Closed-form bounds for a C₂₁H₁₅ radical with four hexagons in the Hubbard model

The molecule is C₂₁H₁₅, with the SMILES [CH2]c1ccc2cc3c(C=C)cc4ccccc4c3cc2c1. Its 21 carbons, numbered in that order, have one π orbital each, and the 24 bonds are 1–2–…–10, 11–12–…–21, 2–21, 5–20, 7–18, 8–11 and 12–17. The Hamiltonian is H = −t Σ hᵢⱼ + U Σ nᵢ↑nᵢ↓, where hᵢⱼ = Σσ (c†ᵢσ cⱼσ + h.c.) hops along a bond. Here t = 1 and U = 2.4, so energies are in units of t.

We bracket E₀, the lowest energy of this finite lattice model with 21 π electrons, from the bond graph and its spectrum. Working figures are rounded, while bounds come from interval arithmetic.

Bounds are rounded outwards (lower ones down, upper ones up), and working figures to the nearest. Gaps and percentages come from the printed bounds.

The graph is bipartite, with the 11 atoms 1, 3, 5, 7, 9, 11, 13, 15, 17, 19 and 21 on one sublattice and 10 on the other, so by Lieb's theorem the ground state has spin 1/2. Its adjacency matrix A has one zero eigenvalue, and the others are ±x, where y = x² solves y¹⁰ − 24y⁹ + 241y⁸ − … + 102 = 0. So x = 2.5194, 2.2173, 1.8911, 1.6610, 1.4142, 1.2134, 1.1844, 0.9348, 0.6686 and 0.4531. Dropping the repulsion gives E₀ ≥ −2Σx ≥ −28.315.

At half filling the repulsion equals 1.2Σ(nᵢ − 1)². Give each atom all of its repulsion and half of each hop. Its d neighbours act as one orbital with hopping √d/2, so that star's lowest energy is 0.6 − √(0.36 + d). With two of degree 1, 11 of degree 2 and eight of degree 3, E₀ ≥ −2×0.5662 − 11×0.9363 − 8×1.2331 = −21.2965.

Langer and Mattis's bound splits H − 12.6 by spin, into two copies of Tσ + 0.6Σsᵢ(nᵢσ − ½), where Tσ is one spin's hopping and sᵢ = 2nᵢ,−σ − 1 = ±1 is conserved. With s the diagonal matrix of those signs, each is at least −½tr√(A² + 0.36 − 0.6(As + sA)). Changing sign on one sublattice reverses only the last term, so by concavity it can be dropped:
E₀ ≥ 12.6 − tr√(A² + 0.36) ≈ 12.6 − 2(2.5899 + 2.2970 + 1.9840 + 1.7660 + 1.5362 + 1.3536 + 1.3277 + 1.1108 + 0.8983 + 0.7519) − 0.6 = −19.2308, and the certified bound is E₀ ≥ −19.231.

Counting closed walks avoids the eigenvalues. From tr A² = 48, Jensen's inequality gives E₀ ≥ 12.6 − 21√(16/7 + 0.36) ≥ −21.558. The graph has 24 bonds, 35 two-bond paths, 50 three-bond paths, eight three-armed stars and four 6-cycles, so tr A⁴ = 2×24 + 4×35 = 188 and tr A⁶ = 2×24 + 12×35 + 6×50 + 12×8 + 12×4 = 912. The Gauss rule with these moments of y = x² has nodes at the roots of 411y² − 2532y + 2108, 0.9924 and 5.1682, with weights 14.4959 and 6.5041. It can only overestimate √(y + 0.36), whose fourth derivative is negative, so E₀ ≥ −19.551, which recovers 86% of the 2.327 that Jensen lost.

For upper bounds, let the two spins fill the negative levels of −A with opposite staggered potentials ±Δ. At Δ = 0.5, with ω = √(x² + Δ²), each eigenvalue ±x contributes −x²/ω to the hopping energy and Δ/ω to the total staggered moment.

x | eigenvalues | ω | x²/ω | Δ/ω
2.5194 | 2 | 2.5685 | 2.4712 | 0.1947
2.2173 | 2 | 2.2730 | 2.1630 | 0.2200
1.8911 | 2 | 1.9561 | 1.8283 | 0.2556
1.6610 | 2 | 1.7346 | 1.5905 | 0.2883
1.4142 | 2 | 1.5000 | 1.3333 | 0.3333
1.2134 | 2 | 1.3124 | 1.1219 | 0.3810
1.1844 | 2 | 1.2856 | 1.0912 | 0.3889
0.9348 | 2 | 1.0601 | 0.8243 | 0.4717
0.6686 | 2 | 0.8349 | 0.5354 | 0.5989
0.4531 | 2 | 0.6748 | 0.3042 | 0.7410
0.0000 | 1 | 0.5000 | 0.0000 | 1.0000

The hopping energy is −26.5266, and the moment per atom is m = 0.41651. Each atom's double occupancy is (1 − mᵢ²)/4, and uneven moments only lower the total, so this spin-density wave's repulsion is at most 12.6(1 − m²) ≈ 10.4141, and E₀ ≤ −16.112. A self-consistent unrestricted determinant reaches −16.242, with |n↑ − n↓| = 0.77 (1), 0.62 (10), 0.51 (21), 0.47 (11), 0.45 (9), 0.44 (6, 19), 0.43 (3), 0.41 (4), 0.36 (13), 0.34 (8, 16), 0.33 (15), 0.32 (2, 14), 0.29 (5, 7, 18), 0.28 (20), 0.27 (17) and 0.25 (12) on the atoms in brackets.

A product of singlets puts the six-electron ground state on the hexagons {2, 3, 4, 5, 20, 21} and {12, 13, 14, 15, 16, 17} (at most −4.9928 each) and the two-electron one on 6–7, 8–11, 9–10 and 18–19 (1.2 − √5.44 = −1.1324 each), and leaves one electron on atom 1. The other eight bonds average to zero, so E₀ ≤ −14.515.

With the unrestricted determinant, −19.231 ≤ E₀ ≤ −16.242, a gap of 18% of that state's binding energy from separate atoms. The ground state is also a trial state at any other U′, with energy E₀ + (U′ − 2.4)D, where D = Σ⟨nᵢ↑nᵢ↓⟩. Langer and Mattis's bound is −28.315 at U′ = 0 and −11.079 at U′ = 7, so (−11.079 + 16.242)/4.6 ≤ D ≤ (−16.242 + 28.315)/2.4. The mean double occupancy D/21 therefore lies between 0.053 and 0.240.